# Second-order perturbation theory made rigorous with dressed annihilators: one C–N π bond and one C–S σ bond of the singlet [CH]SC#N

The singlet C₂HNS (SMILES [CH]SC#N, with its heavy atoms numbered from the left). Bond lengths in Å: S–C3 1.72; C3–N 1.14. We keep 4 electrons in 4 localized RHF/6-31G orbitals, and freeze the other 32. Filled in the mean field: 1 = σ(S–C3), 2 = π(C3–N). Empty: 3 = π*(C3–N), 4 = σ*(S–C3).

H = Σ h_pq E_pq + ½ Σ (pq|rs) (E_pq E_rs − δ_qr E_ps), where E_pq = a†_p↑ a_q↑ + a†_p↓ a_q↓. It is defined by these rounded integrals, in units of 5 millihartree, with h_pq = h_qp and (pq|rs) = (qp|rs) = (rs|pq). Any others are zero.
h11 = −447, h22 = −351, h33 = −281, h44 = −256, h14 = 48, h23 = −34
(11|11) = 127, (11|22) = 74, (11|33) = 82, (11|44) = 109, (22|22) = 105, (22|33) = 105, (22|44) = 66, (33|33) = 110, (33|44) = 73, (44|44) = 103
(12|12) = 4, (13|13) = 6, (14|14) = 26, (23|23) = 32, (24|24) = 2, (34|34) = 4
(11|14) = −14, (11|23) = 23, (22|14) = −19, (22|23) = −7, (33|14) = −21, (33|23) = −4, (44|14) = −7, (44|23) = 19
(12|13) = 5, (12|24) = −3, (12|34) = −4, (13|24) = −4, (13|34) = −5, (14|23) = −8, (24|34) = 3

Proved bounds are rounded outwards, and the gaps between them come from the printed numbers. Means, estimates and other approximate numbers below are rounded one at a time, so a list of them can miss its exact total in the last digit, and one that shows as zero may just be small.

The aim is to bound the lowest energy E of 4 electrons from below. The plan, which follows Hastings, is to square operators that annihilate the ground state to first order in the repulsion. Write E12 for E_pq with p = 1 and q = 2, n1 = E11, T12 = E12 + E21, a1 = a_1↑ and |A|² = A†A.

## Normal order about the mean field

The mean-field determinant Φ = |2200⟩ has the energy −1076, which is worked out below. Let i and j run over its filled orbitals and a and b over its empty ones, and count holes and excited electrons by x1 = 2 − n1, x2 = 2 − n2, x3 = n3 and x4 = n4. Then
H = −1076 + F + V + V† + W,
where V = ½ Σ (ia|jb) E_ai E_bj excites two electrons:
V = 3 E31² − 4 E31E42 + 13 E41² − 8 E41E32 + 16 E32² + E42²
W is the rest of the repulsion, written with operators X_pq (p ≤ q) that give zero on Φ: the de-excitations E_ia, the T_ij and T_ab, and δn_p, which is n_p less its value in Φ. It is Σ (pq|rs) X_pq† X_rs, with a factor ½ on each term in which neither X is a de-excitation. That leaves a one-electron operator F. It is the Fock operator, measured from Φ,
176 x1 + 102 x2 + 55 x3 + 66 x4 − T14
less the self-repulsion that W gives to a single hole or excited electron, which is ½ Σ_k (ik|kj) or ½ Σ_c (ac|cb), summed over the orbitals on its own side:
F = 110.5 x1 + 47.5 x2 − 2 x3 + 12.5 x4 − T14

## A trial state

H is small enough to diagonalize numerically, so we use the ground state and its energy to choose a short trial state, allowing up to seven configurations and 26 determinants in all. For an upper bound, mix these configurations, where |2200⟩ means a†_1↑ a†_1↓ a†_2↑ a†_2↓ acting on the vacuum, and so on:
φ1 = |2200⟩
φ2 = |2020⟩
φ3 = |0202⟩
φ4 = |↑↓↑↓⟩ − |↑↓↓↑⟩ − |↓↑↑↓⟩ + |↓↑↓↑⟩
φ5 = |0022⟩
φ6 = |0220⟩
The determinant |2200⟩ has the energy −2·447 − 2·351 + 127 + 105 + 4·74 − 2·4 = −1076. By the Slater–Condon rules, the lower triangle of ⟨φi|H + 1076|φj⟩ is
φ1: 0
φ2: 32, 173
φ3: 26, 0, 330
φ4: 24, 0, 0, 900
φ5: 0, 26, 32, 24, 499
φ6: 6, 4, 4, −8, 2, 383
Take ψ = 200 φ1 − 36 φ2 − 16 φ3 − 5 φ4 + 3 φ5 − 3 φ6. Then ⟨ψ|H + 1076|ψ⟩ = −351710 and ⟨ψ|ψ⟩ = 41670, so E ≤ −1076 − 351710/41670 ≤ −1084.44.

For comparison, second-order perturbation theory lowers the energy by Σ (ia|jb)(2 (ia|jb) − (ib|ja))/(ε_a + ε_b − ε_i − ε_j). With the diagonal of the Fock matrix as ε, and one term for each set of orbitals, that is 36/462 + 192/399 + 676/484 + 1024/314 + 4/336 ≈ 5.23. It is an estimate, and not a bound in either direction.

## Dropping the rest of the repulsion

W gives zero on Φ, so dropping it costs nothing at first order. But it has to be nonnegative, and the factor ½, or the rounding of the integrals, can spoil that. Here T12² has the coefficient 2, |E13|² has 6 and each of their cross terms 5, whose square is more than the product. Add a little of some |X|², and pay for that out of F, using |E_ia|² ≤ x_i + x_a, δn_p² ≤ 2 x_p, and T_pq² ≤ 2 x_p + 2 x_q for two filled or two empty orbitals. Where W has some to spare, it can give to F instead, because an integer q has q² ≥ ±q. We tune these amounts numerically for the best bound, together with the weights of the squares in the next section.

Since the δn add up to zero, δn4 can be eliminated, and an exact Cholesky factorization of the coefficients then shows that
W + 1.7 T12² + 4.2|E13|² + 2.5|E24|² + 1.7 T34² − 3.2 δn1² − 2.1 δn2² ≥ 0.
The terms after W are at most 4.4 x1 + 3.8 x2 + 7.6 x3 + 5.9 x4, which comes out of F.

## Dressing the annihilators

To first order the ground state is (1 − ½ Σ t_iajb E_ai E_bj) Φ, for some amplitudes t. To that order it is annihilated by a_a + θ_a and by a_i† + θ_i, where
θ_a = Σ t_iajb a_i E_bj (summed over i, j, b) and θ_i = −Σ t_iajb a_a† E_bj (summed over a, j, b).
Square each of these with a weight w_p, and add its partner w_p |θ_p†|², and the same for spin down. The squares contain w_p x_p, which comes out of F. Their cross terms add up to exactly V + V† if
t_iajb = (ia|jb)/(w_i + w_a + w_j + w_b).
What remains is the anticommutator w_p (θ†θ + θθ†), in which the partner has cancelled the terms with six fermion operators. To bound it, expand θ = Σ c_m m, where each m is a different product of three operators that create holes or excited electrons. Each m†m + mm† is at most 1. If m and m′ have no factor in common, m† anticommutes with m′. If they share one or two factors, their cross terms are at most ½ |c c′| or |c c′| times the number of holes and excited electrons in the spin orbitals that they don't share.

The constants add up to the second-order formula with w_a in place of ε_a and −w_i in place of ε_i, so the weights should be as large as F allows. Its coefficients of x, after paying for W, are (106.1, 43.7, −9.6, 6.6). There are as many holes as excited electrons, so a chemical potential can move any amount from one side to the other. Only the sums w_i + w_a matter, and the tightest limit is about w2 + w3 ≤ 34.1. It can be worth exceeding a limit, but then the leftover one-electron operator goes negative, and that is paid for below. To avoid that, some must also be kept back for the cross terms, and a term b T_pq between two filled or two empty orbitals needs the amounts kept back from them to have a product of about b² or more. We alternate between tuning and adjusting what is kept back for the cross terms, and stop after three adjustments. Tuning the weights numerically, together with the changes to W, gives
w1 = 76, w2 = 14, w3 = 14, w4 = 23
The second-order formula then gives 36/180 + 192/127 + 676/198 + 1024/56 + 4/74 ≈ 23.47.
With Σ for the sum over the two spins, and rounding up,
θ1 = −(6/180) a3†E31 + (4/127) a3†E42 − (26/198) a4†E41 + (8/127) a4†E32
76 Σ (θ1†θ1 + θ1θ1†) ≤ 3.7 + 0.79 x1 + 1.02 x2 + 1.43 x3 + 1.35 x4
θ2 = (8/127) a3†E41 − (32/56) a3†E32 + (4/127) a4†E31 − (2/74) a4†E42
14 Σ (θ2†θ2 + θ2θ2†) ≤ 9.33 + 0.57 x1 + 0.53 x2 + 0.79 x3 + 0.8 x4
θ3 = (6/180) a1E31 − (4/127) a1E42 − (8/127) a2E41 + (32/56) a2E32
14 Σ (θ3†θ3 + θ3θ3†) ≤ 9.35 + 0.86 x1 + 0.85 x2 + 0.54 x3 + 0.58 x4
θ4 = (26/198) a1E41 − (8/127) a1E32 − (4/127) a2E31 + (2/74) a2E42
23 Σ (θ4†θ4 + θ4θ4†) ≤ 1.11 + 0.38 x1 + 0.41 x2 + 0.3 x3 + 0.23 x4

Subtracting all this leaves the one-electron operator
27.5 x1 + 26.89 x2 − 26.66 x3 − 19.36 x4 − T14
It is zero in Φ. Filling the lowest eigenvectors of its matrix, with their eigenvalues bounded in exact arithmetic, shows that it is never below −0.25. Hence
E ≥ −1076 − 3.7 − 9.33 − 9.35 − 1.11 − 0.25 = −1099.74

The lower bound is at most 15.30 below the upper bound. Evaluating each nonnegative part in ψ shows where that slack lies.

| part | slack |
| --- | --- |
| the squares of the dressed operators | 9.53 |
| their partners | 0.64 |
| the bounds on the anticommutators | 0.54 |
| the dropped W, and the bounds on the terms added to it | 4.20 |
| the leftover one-electron operator | 0.39 |

We also tried keeping part of |E23|² back from W and dressing it too, but that raised the bound by only about 0.23, so we stay with the simpler proof. For such a try we roughly estimate each de-excitation's gain, and take up to four, in the order of their orbitals, from those whose estimates are over 8% of the largest.

## Result

So −1099.74 ≤ E ≤ −1084.44 is proved for this Hamiltonian. The window is 15.30 wide (about 77 millihartree), against the 8.44 by which the upper bound lies below the mean-field determinant. Diagonalizing in floating point gives E ≈ −1084.50, which isn't part of the proof.

# The same method for 6 electrons in 5 orbitals of the molecule CH₆BNO (SMILES BONC)

The molecule CH₆BNO (SMILES BONC). Bond lengths in Å: N–C 1.45; C–H8 1.09. We keep 6 electrons in 5 localized RHF/6-31G orbitals, and freeze the other 26. Filled in the mean field: 1 = σ(N–C), 2 = σ(C–H8), 3 = sp(N). Empty: 4 = σ*(N–C), 5 = σ*(C–H8). Only the repulsion integrals that round to at least 10 millihartree in size are kept, and the mean field of the others is included in h.

H = Σ h_pq E_pq + ½ Σ (pq|rs) (E_pq E_rs − δ_qr E_ps), where E_pq = a†_p↑ a_q↑ + a†_p↓ a_q↓. It is defined by these rounded integrals, in millihartree, with h_pq = h_qp and (pq|rs) = (qp|rs) = (rs|pq). Any others are zero.
h11 = −3436, h22 = −2706, h33 = −2832, h44 = −2403, h55 = −1813, h12 = −133, h13 = −160, h14 = −174, h15 = −49, h23 = −20, h24 = 127, h25 = −232, h34 = −82, h35 = 14, h45 = 65
(11|11) = 752, (11|22) = 400, (11|33) = 530, (11|44) = 667, (11|55) = 401, (22|22) = 685, (22|33) = 272, (22|44) = 433, (22|55) = 634, (33|33) = 756, (33|44) = 496, (33|55) = 266, (44|44) = 651, (44|55) = 436, (55|55) = 636
(12|12) = 15, (13|13) = 38, (14|14) = 169, (15|15) = 15, (24|24) = 24, (25|25) = 158, (34|34) = 29, (45|45) = 23
(11|12) = 16, (11|13) = 12, (11|14) = 66, (11|24) = −35, (11|25) = 91, (11|34) = 29, (11|45) = −14, (22|12) = 18, (22|14) = −86, (22|15) = 24, (22|24) = −12, (22|34) = 19, (22|45) = −15, (33|13) = 42, (33|14) = 145, (33|24) = −23, (33|25) = 32, (33|35) = −14, (33|45) = −12, (44|12) = 12, (44|14) = 22, (44|24) = −25, (44|25) = 105, (44|34) = 24, (55|12) = 11, (55|14) = −91, (55|15) = 18, (55|25) = −15, (55|34) = 20
(12|15) = 13, (12|24) = −16, (12|45) = −15, (13|14) = 14, (13|34) = 25, (14|25) = −38, (15|24) = −14, (15|45) = −17, (24|45) = 20

The aim is to bound the lowest energy E of 6 electrons from below.

## Normal order about the mean field

The mean-field determinant Φ = |22200⟩ has the energy −11053, which is worked out below. Let i and j run over its filled orbitals and a and b over its empty ones, and count holes and excited electrons by x1 = 2 − n1, x2 = 2 − n2, x3 = 2 − n3, x4 = n4 and x5 = n5. Then
H = −11053 + F + V + V† + W,
where V = ½ Σ (ia|jb) E_ai E_bj excites two electrons:
V = 84.5 E41² − 38 E41E52 + 7.5 E51² − 14 E51E42 + 12 E42² + 79 E52² + 14.5 E43²
W is the rest of the repulsion, written with operators X_pq (p ≤ q) that give zero on Φ: the de-excitations E_ia, the T_ij and T_ab, and δn_p, which is n_p less its value in Φ. That leaves a one-electron operator F. It is the Fock operator, measured from Φ,
877 x1 + 692 x2 + 510 x3 + 567 x4 + 616 x5 − 99 T12 − 106 T13 + T14 − T15 − 20 T23 − T24 + T25 − 17 T45
less the self-repulsion that W gives to a single hole or excited electron, which is ½ Σ_k (ik|kj) or ½ Σ_c (ac|cb), summed over the orbitals on its own side:
F = 474.5 x1 + 342 x2 + 113 x3 + 230 x4 + 286.5 x5 − 82 T12 − 79 T13 + T14 − T15 − 20 T23 − T24 + T25 − 17 T45

## A trial state

H is small enough to diagonalize numerically, so we use the ground state and its energy to choose a short trial state, allowing up to seven configurations and 26 determinants in all. For an upper bound, mix these configurations, where |↑↓2↑↓⟩ means a†_1↑ a†_2↓ a†_3↑ a†_3↓ a†_4↑ a†_5↓ acting on the vacuum, and so on:
φ1 = |22200⟩
φ2 = |02220⟩
φ3 = |20202⟩
φ4 = |↑↑2↓↓⟩ + |↑↓2↑↓⟩ − 2|↑↓2↓↑⟩ − 2|↓↑2↑↓⟩ + |↓↑2↓↑⟩ + |↓↓2↑↑⟩
φ5 = |22020⟩
φ6 = |00222⟩
φ7 = |20220⟩
The determinant |22200⟩ has the energy −2·3436 − 2·2706 − 2·2832 + 752 + 685 + 756 + 4·400 + 4·530 + 4·272 − 2·15 − 2·38 = −11053. By the Slater–Condon rules, the lower triangle of ⟨φi|H + 11053|φj⟩ is
φ1: 0
φ2: 169, 1961
φ3: 158, 0, 1717
φ4: 228, 138, 138, 23550
φ5: 29, 38, 0, 0, 1635
φ6: 0, 158, 169, 228, 0, 3688
φ7: 24, 15, 23, −90, 0, 15, 2170
Take ψ = 200 φ1 − 17 φ2 − 18 φ3 − 2 φ4 − 3 φ5 + 2 φ6 − 2 φ7. Then ⟨ψ|H + 11053|ψ⟩ = −1267520 and ⟨ψ|ψ⟩ = 40678, so E ≤ −11053 − 1267520/40678 ≤ −11084.1.

For comparison, second-order perturbation theory lowers the energy by Σ (ia|jb)(2 (ia|jb) − (ib|ja))/(ε_a + ε_b − ε_i − ε_j). With the diagonal of the Fock matrix as ε, and one term for each set of orbitals, that is 28561/2888 + 4432/2752 + 225/2986 + 576/2518 + 24964/2616 + 841/2154 ≈ 21.7.

## Dropping the rest of the repulsion

W gives zero on Φ, so dropping it costs nothing at first order. But it has to be nonnegative, and the factor ½, or the rounding of the integrals, can spoil that. Here |E15|² has the coefficient 15, T45² has 11.5 and each of their cross terms −17, whose square is more than the product. Add a little of some |X|², and pay for that out of F, using |E_ia|² ≤ x_i + x_a, δn_p² ≤ 2 x_p, and T_pq² ≤ 2 x_p + 2 x_q for two filled or two empty orbitals. Where W has some to spare, it can give to F instead, because an integer q has q² ≥ ±q.

Since the δn add up to zero, δn5 can be eliminated, and an exact Cholesky factorization of the coefficients then shows that
W + 4 δn4² + 22 δn5² + 2 T12² + 12 T13² + 30|E14|² + 20|E15|² + 27|E24|² + 15|E25|² + 12|E34|² + 11|E35|² + 5 T45² − δn1² − 41 δn2² ≥ 0.
The terms after W are at most 77 x1 + 5 x2 + 47 x3 + 87 x4 + 100 x5, which comes out of F.

## Dressing the annihilators

The constants add up to the second-order formula with w_a in place of ε_a and −w_i in place of ε_i, so the weights should be as large as F allows. Its coefficients of x, after paying for W, are (397.5, 337, 66, 143, 186.5). Only the sums w_i + w_a matter, and the tightest limit is about w3 + w4 ≤ 209. It can be worth exceeding a limit, but then the leftover one-electron operator goes negative, and that is paid for below. Tuning the weights numerically, together with the changes to W, gives
w1 = 326, w2 = 316, w3 = 44, w4 = 44, w5 = 85
The second-order formula then gives 28561/740 + 4432/771 + 225/822 + 576/720 + 24964/802 + 841/176 ≈ 81.3.
With Σ for the sum over the two spins, and rounding up,
θ1 = −(169/740) a4†E41 + (38/771) a4†E52 − (15/822) a5†E51 + (14/771) a5†E42
326 Σ (θ1†θ1 + θ1θ1†) ≤ 36.7 + 4 x1 + 4.7 x2 + 5.8 x4 + 6.2 x5
θ2 = (14/771) a4†E51 − (24/720) a4†E42 + (38/771) a5†E41 − (158/802) a5†E52
316 Σ (θ2†θ2 + θ2θ2†) ≤ 27.6 + 4.3 x1 + 3.6 x2 + 6.5 x4 + 6.2 x5
θ3 = −(29/176) a4†E43
44 Σ (θ3†θ3 + θ3θ3†) ≤ 2.4
θ4 = (169/740) a1E41 − (38/771) a1E52 − (14/771) a2E51 + (24/720) a2E42 + (29/176) a3E43
44 Σ (θ4†θ4 + θ4θ4†) ≤ 7.5 + 2.7 x1 + 1.3 x2 + 1.9 x3 + 0.6 x4 + 0.7 x5
θ5 = (15/822) a1E51 − (14/771) a1E42 − (38/771) a2E41 + (158/802) a2E52
85 Σ (θ5†θ5 + θ5θ5†) ≤ 7.3 + 1.5 x1 + 1.4 x2 + 1.1 x4 + x5

Subtracting all this leaves the one-electron operator
59 x1 + 10 x2 + 20.1 x3 + 85 x4 + 87.4 x5 − 82 T12 − 79 T13 + T14 − T15 − 20 T23 − T24 + T25 − 17 T45
It is zero in Φ. Filling the lowest eigenvectors of its matrix, with their eigenvalues bounded in exact arithmetic, shows that it is never below −0.2. Hence
E ≥ −11053 − 36.7 − 27.6 − 2.4 − 7.5 − 7.3 − 0.2 = −11134.7

The lower bound is at most 50.6 below the upper bound.

| part | slack |
| --- | --- |
| the squares of the dressed operators | 30.8 |
| their partners | 0.6 |
| the bounds on the anticommutators | 1.1 |
| the dropped W, and the bounds on the terms added to it | 13.8 |
| the leftover one-electron operator | 4.2 |
| rounding of the total and of the rows above | 0.1 |

We also tried keeping parts of |E14|², |E25|² and |E34|² back from W and dressing them too, but tuning showed that little or nothing is worth keeping, so we stay with the simpler proof.

## Result

So −11134.7 ≤ E ≤ −11084.1 is proved for this Hamiltonian. The window is 50.6 millihartree wide, against the 31.1 by which the upper bound lies below the mean-field determinant. Diagonalizing in floating point gives E ≈ −11084.7, which isn't part of the proof.